Lattice gas on a chain with the infinite-range repulsion 1296/r⁴, altered at short range

Each site of an infinite chain holds at most one classical particle, and every pair at distance r costs V(r) = 1296/r⁴, except that V(4) = 2. Bound the least energy per site, E₀, over all configurations of density θ = 3/11, 4/11, 1/2 or 7/10.

Bounds, including those on the terms of a sum, are rounded outwards (lower ones down, upper ones up). Gaps come from the printed bounds.

Number the particles along the chain. The distance from one to its k-th successor is an integer with mean k/θ. If a potential U is convex, Jensen's inequality says that it costs least when that distance takes only the two nearest integers. Summing over k gives Hubbard's lower bound.

Here V = 1296, 81, 16, 2, 2.0736, 1, … is not convex, as its second difference is −1.1472 at r = 5. The greatest convex U below V differs from it in U(5) = 3/2.

Another bound treats distances below R exactly, by a linear program over the frequencies of R-site windows. The positive tail can be dropped, or kept as a convex potential by extending it linearly inwards. For R = 5 the extension is 6.368, 5.2944, 4.2208 and 3.1472 at r = 1, 2, 3 and 4, which leaves 1289.632, 75.7056, 11.7792 and −1.1472 for the windows. Hubbard's bound on the convex part is then added to theirs.

At θ = 3/11, k = 1 to 3 cost at least (U(3) + 2U(4))/3 ≥ 6.6666, (2U(7) + U(8))/3 ≥ 0.4653 and U(11) ≥ 0.0885 per particle. Each further 3 in k adds 11 to the distances, and all those terms add at least 0.0540. The sum, times θ, gives E₀ ≥ 1.9839. Particles at ⌊k/θ⌋ repeat 10010001000 and have just these distances, at all of which U = V, so they are a ground state, and the same series, rounded up, gives E₀ ≤ 1.9840.

At θ = 4/11, k = 1 to 4 cost at least (U(2) + 3U(3))/4 = 32.25, (U(5) + U(6))/2 = 1.25, (3U(8) + U(9))/4 ≥ 0.286 and U(11) ≥ 0.088 per particle. Each further 4 in k adds 11 to the distances, and all those terms add at least 0.081. The sum, times θ, gives E₀ ≥ 12.347. The most even pattern, 10100100100 repeated, has E ≤ 12.453. Domains that repeat 100 on 5/11 and 101010100100100100 on 6/11 of the chain do better, with E ≤ 12.409. So Hubbard's bound leaves a gap of 0.50% of that energy. The table gives the lower bounds from windows, with their gaps.

R | tail dropped | tail kept
5 | 11.727 (5.5%) | 12.347 (0.50%)
6 | 11.909 (4.0%) | 12.347 (0.50%)
8 | 12.272 (1.1%) | 12.388 (0.17%)
10 | 12.347 (0.50%) | 12.397 (0.097%)

So 12.397 ≤ E₀ ≤ 12.409.

At θ = 1/2, k = 1 costs at least U(2) = 81 per particle. Each further step in k adds 2 to the distances, and all those terms add at least 3.605. The sum, times θ, gives E₀ ≥ 42.302. Particles at ⌊k/θ⌋ repeat 10 and have just these distances, at all of which U = V, so they are a ground state, and the same series, rounded up, gives E₀ ≤ 42.303.

At θ = 7/10, k = 1 to 7 cost at least (4U(1) + 3U(2))/7 ≥ 775.2857, (U(2) + 6U(3))/7 ≥ 25.2857, (5U(4) + 2U(5))/7 ≥ 1.8571, (2U(5) + 5U(6))/7 ≥ 1.1428, (6U(7) + U(8))/7 ≥ 0.5078, (3U(8) + 4U(9))/7 ≥ 0.2484 and U(10) = 0.1296 per particle. Each further 7 in k adds 10 to the distances, and all those terms add at least 0.2462. The sum, times θ, gives E₀ ≥ 563.29. The most even pattern, 1110110110 repeated, has E ≤ 563.53. No period of up to 18 sites does better. So Hubbard's bound leaves a gap of 0.043%.

R | tail dropped | tail kept
5 | 561.40 (0.38%) | 563.52 (0.0018%)
6 | 562.22 (0.23%) | 563.52 (0.0018%)
8 | 563.04 (0.087%) | 563.52 (0.0018%)
10 | 563.25 (0.050%) | 563.52 (0.0018%)

So 563.52 ≤ E₀ ≤ 563.53, which meet to within rounding.

The linear programs took 0.3 s.